10 to 80 fermions held together by a Gaussian well

N identical fermions move in the three-dimensional continuum at zero total momentum, with H = Σpᵢ²/2m + Σv(rᵢⱼ) over all pairs and v(r) = −4 exp(−r²). Units are ħ = m = 1. They have four spin states. Bound the bottom E of the spectrum when these hold 3 + 3 + 2 + 2, 3 + 3 + 3 + 2, 7 + 7 + 6 + 6 or 20 + 20 + 20 + 20 particles.

Bounds are rounded outwards (lower ones down, upper ones up), with each boson energy in the summary rounded up. Gaps come from the printed numbers.

Pairs. At zero total momentum H is the sum over pairs of ap² + v with a = 2/N (Hall–Post), so an even pair is above that operator's lowest even level, and an odd pair above its lowest odd one (0 if there is none). Even pairs outnumber odd ones by at most Σ(column − row) over the Young diagram whose columns are the spin populations.
Stars. H is also half the sum, over each choice of a central particle, of the others moving independently around it in ap² + v with a = 1/(N − 1) (Lévy-Leblond). They must fill its levels by Pauli's rule. Let Fₙ be the sum of the lowest n states; labels such as 1p count the levels within a partial wave. A spin state with n particles then contributes [(N − n)Fₙ + nFₙ₋₁]/2.
Upper bounds come from determinants of oscillator orbitals, the lowest being exp(−r²/2s), filled in the order x, y, z, xx, xy, xz, yy, …. With Q quanta, their internal kinetic energy is (Q + (3/2)(N − 1))/2s, and their potential energy is a sum of Talmi integrals Iₖ, the means of v in the densities r²ᵏ exp(−r²/2s). As v is concave in r², any tangent α + λr² lies above it, and that solvable problem bounds E from the same side (envelope theory).

N = 3 + 3 + 2 + 2. At a = 1/5 the even and odd levels are at least −1.713 and −0.514. The diagram gives 5, so at least 20 of the 45 pairs are odd, and E ≥ 25 × (−1.713) + 20 × (−0.514) ≥ −53.11. At a = 1/9 the lowest states are at or above −2.217 (1s) and −1.193 (1p ×3), so E ≥ 7 F₃ + 11 F₂ + 2 F₁ = 7 × (−4.603) + 11 × (−3.410) + 2 × (−2.217) ≥ −74.17. The determinant has Q = 6 and ⟨H⟩ = 9.75/s + (87/4)I₀ + (33/2)I₁ + (27/4)I₂. At s = 0.191, I₀, I₁, … ≈ −2.46206, −1.78152, −1.28909, so ⟨H⟩ ≈ 51.047 − 91.646 and E ≤ −40.59. The tangent at r = 0.825 has α ≈ −3.4036 and λ ≈ 2.0252, so E ≤ 45α + 19.5√(20λ) ≤ −29.05.

N = 3 + 3 + 3 + 2. At a = 2/11 the even and odd levels are at least −1.801 and −0.625. The diagram gives 5, so at least 25 of the 55 pairs are odd, and E ≥ 30 × (−1.801) + 25 × (−0.625) ≥ −69.66. At a = 1/10 the lowest states are at or above −2.298 (1s) and −1.309 (1p ×3), so E ≥ 12 F₃ + 9 F₂ + F₁ = 12 × (−4.916) + 9 × (−3.607) + 1 × (−2.298) ≥ −93.76. The determinant has Q = 7 and ⟨H⟩ = 11/s + (51/2)I₀ + (41/2)I₁ + 9I₂. At s = 0.178, I₀, I₁, … ≈ −2.533, −1.868, −1.378, so ⟨H⟩ ≈ 61.80 − 115.29 and E ≤ −53.49. The tangent at r = 0.805 has α ≈ −3.448 and λ ≈ 2.092, so E ≤ 55α + 22√(22λ) ≤ −40.38.

N = 7 + 7 + 6 + 6. At a = 1/13 the even and odd levels are at least −2.485 and −1.585. The diagram gives −35, so at least 180 of the 325 pairs are odd, and E ≥ 145 × (−2.485) + 180 × (−1.585) ≥ −645.7. At a = 1/25 the lowest states are at or above −2.877 (1s), −2.183 (1p ×3), −1.599 (2s) and −1.537 (1d ×5), so E ≥ 19 F₇ + 27 F₆ + 6 F₅ = 19 × (−14.099) + 27 × (−12.562) + 6 × (−11.025) ≥ −673.3. The determinant has Q = 32 and ⟨H⟩ = 34.75/s + (3003/32)I₀ + (1065/8)I₁ + (553/16)I₂ + (321/8)I₃ + (747/32)I₄. At s = 0.102, I₀, I₁, … ≈ −3.0278, −2.5147, −2.0887, −1.7348, −1.4408, so ⟨H⟩ ≈ 340.7 − 794.3 and E ≤ −453.6. The tangent at r = 0.703 has α ≈ −3.6462 and λ ≈ 2.4402, so E ≤ 325α + 69.5√(52λ) ≤ −402.1.

N = 20 + 20 + 20 + 20. At a = 1/40 the even and odd levels are at least −3.100 and −2.532. The diagram gives −640, so at least 1900 of the 3160 pairs are odd, and E ≥ 1260 × (−3.100) + 1900 × (−2.532) ≥ −8717. At a = 1/79 the lowest states are at or above −3.349 (1s), −2.932 (1p ×3), −2.548 (2s), −2.528 (1d ×5), −2.172 (2p ×3) and −2.139 (1f ×7), so E ≥ 120 F₂₀ + 40 F₁₉ = 120 × (−48.822) + 40 × (−46.683) ≥ −7726. The determinant has Q = 180 and ⟨H⟩ = 149.25/s + ⟨V⟩. At s = 0.052, ⟨H⟩ ≈ 2870.2 − 8843.9 and E ≤ −5973. The tangent at r = 0.598 has α ≈ −3.7978 and λ ≈ 2.7974, so E ≤ 3160α + 298.5√(160λ) ≤ −5685.

Summary. The first bound puts every pair in the even level. The gap is between the best lower bound and the upper one, relative to the size of the lower bound.
N | no Pauli rule | parity | stars | upper bound | gap
3 + 3 + 2 + 2 | −77.09 | −53.11 | −74.17 | −40.59 | 24% (parity)
3 + 3 + 3 + 2 | −99.06 | −69.66 | −93.76 | −53.49 | 23% (parity)
7 + 7 + 6 + 6 | −807.7 | −645.7 | −673.3 | −453.6 | 30% (parity)
20 + 20 + 20 + 20 | −9796 | −8717 | −7726 | −5973 | 23% (stars)
Subtracting the energy of a Gaussian state of as many bosons proves that antisymmetry costs at least −53.11 + 76.50 = 23.39 for N = 10, −69.66 + 98.43 = 28.77 for N = 11, −645.7 + 806.6 = 160.9 for N = 26 and −7726 + 9791 = 2065 for N = 80.